54 particles with the Coulomb repulsion 1/r in a periodic 3D cell

54 identical classical particles lie in a periodic cell of volume 54, which is the primitive cell of a bcc lattice. They and their images interact by v(r) = 1/r, in a uniform neutralizing background. Enclose e₀, the least value of the energy per particle e.

Bounds are rounded outwards (lower ones down, upper ones up) after allowing for numerical error, which can move even a round value. Gaps come from the printed bounds.

The edges are 4.124, 4.124, 4.124, and the wave exp(2πik·x) with indices (n₁ n₂ n₃) has k² = q/11.339, where q = n₁² + n₂² + n₃² + n₁n₂ + n₁n₃ + n₂n₃. Take Ewald's split v = s + w with s = erfc(√π r)/r, and let a hat denote the Fourier transform. Then e = b + ½ Σ s(r) + ½ Σ m ŵ(k). The first sum is over a particle's partners and images, averaged over particles, and the second over k ≠ 0, with m = |Σ exp(2πik·x)|²/2916. The constant is b = [−ŝ(0) − w(0)]/2 = −1.5. Both sums are nonnegative, so e₀ ≥ −1.5001.

A Bravais lattice fits if its reciprocal basis has integer indices with determinant ±54. The best found are:
basis | q | first three r (partners) | ½ Σ s | ½ Σ m ŵ | e, at most
(3 −2 −3) (1 3 0) (1 −4 3) | 13, 13, 13 | 1.039 (4), 1.143 (2), 1.166 (4) | 0.02874 | 0.03152 | −1.4397
(2 −4 2) (1 3 0) (3 2 −4) | 12, 13, 15 | 1.009 (2), 1.09 (2), 1.098 (2) | 0.0290 | 0.0318 | −1.4392
(2 2 −4) (1 0 3) (4 −3 0) | 12, 13, 13 | 1.009 (2), 1.091 (2), 1.098 (2) | 0.02956 | 0.03285 | −1.4375
(1 2 −4) (2 2 0) (4 −3 1) | 11, 12, 15 | 1.009 (2), 1.076 (2), 1.098 (2) | 0.03082 | 0.03549 | −1.4336
The best of 304 numerical descents is lower by 0.0010. A particle's nearest partners average 12.4 at 1.02–1.37, and its verified energy gives e₀ ≤ −1.4407.

Following Delsarte and Yudin, move a function g(x) = Σ g_k cos(2πk·x)/54 from the first sum to the second. Both stay nonnegative if g lies below s summed over images and g_k ≥ −ŵ(k), and the bound rises by [g₀ − g(0)]/2. Linear programs find g, and Taylor bounds on boxes prove the inequality. Gaps are relative to the 0.0593 between b and the upper bound. Unused waves have g_k = 0, so their ½ Σ m ŵ is dropped, which is listed for the best trial on the same scale. The relaxed (dual) optimum can give an unused wave an impossible m ≤ −0.002, and the first with k² < 5.5 is named.
q up to | waves | lower bound | gap | dropped | violated | seconds
4 | 54 | −1.4964 | 94% | 52% | m(2 1 −1) = −0.28 | 0.2
8 | 140 | −1.4814 | 69% | 52% | m(3 0 0) = −0.27 | 0.5
13 | 320 | −1.4750 | 58% | 15% | m(3 3 −3) = −0.051 | 1.2
27 | 886 | −1.4474 | 11% | under 0.1% | m(6 0 −2) = −0.091 | 1.4
41 | 1552 | −1.4466 | 9.9% | under 0.1% | m(7 1 −3) = −0.047 | 5.7
55 | 2490 | −1.4466 | 9.9% | under 0.1% | m(9 −2 −2) = −0.050 | 8.6
So −1.4466 ≤ e₀ ≤ −1.4407.

Some waves of the best certificate, with m averaged over those related by symmetry (uncertified; 0 means zero within the solvers' tolerance):
indices | number | q | k | ŵ | ŵ + g_k | m, relaxed | m, trial
(1 0 0) | 12 | 1 | 0.297 | 2.74 | 2.75 | 0 | 4×10⁻⁷
(1 1 −1) | 6 | 2 | 0.420 | 1.04 | 1.04 | 0 | 4×10⁻¹⁰
(2 0 −1) | 24 | 3 | 0.514 | 0.524 | 0.513 | 0 | 4×10⁻⁶
(3 −1 −1) | 8 | 6 | 0.727 | 0.114 | 0.0939 | 0 | 2×10⁻⁷
(3 0 −1) | 48 | 7 | 0.786 | 0.0741 | 0.0540 | 0 | 2×10⁻⁶
(2 2 −2) | 6 | 8 | 0.840 | 0.0492 | 0.0302 | 0 | 2×10⁻¹¹
(3 0 0) | 12 | 9 | 0.891 | 0.0331 | 0.0159 | 0 | 5×10⁻⁶
(3 1 −2) | 24 | 9 | 0.891 | 0.0331 | 0.0165 | 0 | 5×10⁻⁵
(3 1 −1) | 24 | 10 | 0.939 | 0.0226 | 0.00834 | 0 | 0.0017
(4 −1 −1) | 24 | 11 | 0.985 | 0.0156 | 0.0036 | 0 | 0.0023
(4 0 −2) | 24 | 12 | 1.029 | 0.0108 | 0.0013 | 0 | 0.0047
(3 2 −2) | 24 | 13 | 1.071 | 0.00757 | 5.3×10⁻⁵ | 0 | 0.033
(4 0 −1) | 48 | 13 | 1.071 | 0.00757 | 0 | 0.060 | 0.097
(4 1 −2) | 48 | 15 | 1.150 | 0.00377 | 0 | 0.14 | 0.059
(4 0 0) | 12 | 16 | 1.188 | 0.00268 | 0 | 0.21 | 0.042
(4 1 −1) | 24 | 17 | 1.224 | 0.00191 | 0.00022 | 0 | 0.035
(5 −1 −2) | 24 | 17 | 1.224 | 0.00191 | 0 | 0.059 | 2×10⁻⁵
(3 3 −3) | 6 | 18 | 1.260 | 0.00137 | 0 | 0.052 | 0.091
(5 −1 −1) | 24 | 18 | 1.260 | 0.00137 | 0.00040 | 0 | 0.072
(4 2 −3) | 24 | 19 | 1.294 | 0.000983 | 0.00041 | 0 | 0.0027
(5 0 −1) | 48 | 21 | 1.361 | 0.000511 | 0.0011 | 0 | 0.019
Over all waves, and from unrounded values, the trial's ½ Σ (ŵ + g_k) m is 36% of the gap, with 9% from (5 0 −1), and its pairs' s − g is the rest.

The infinite bcc crystal has e = −1.4442. That lies within the enclosure, so no frustration is proved.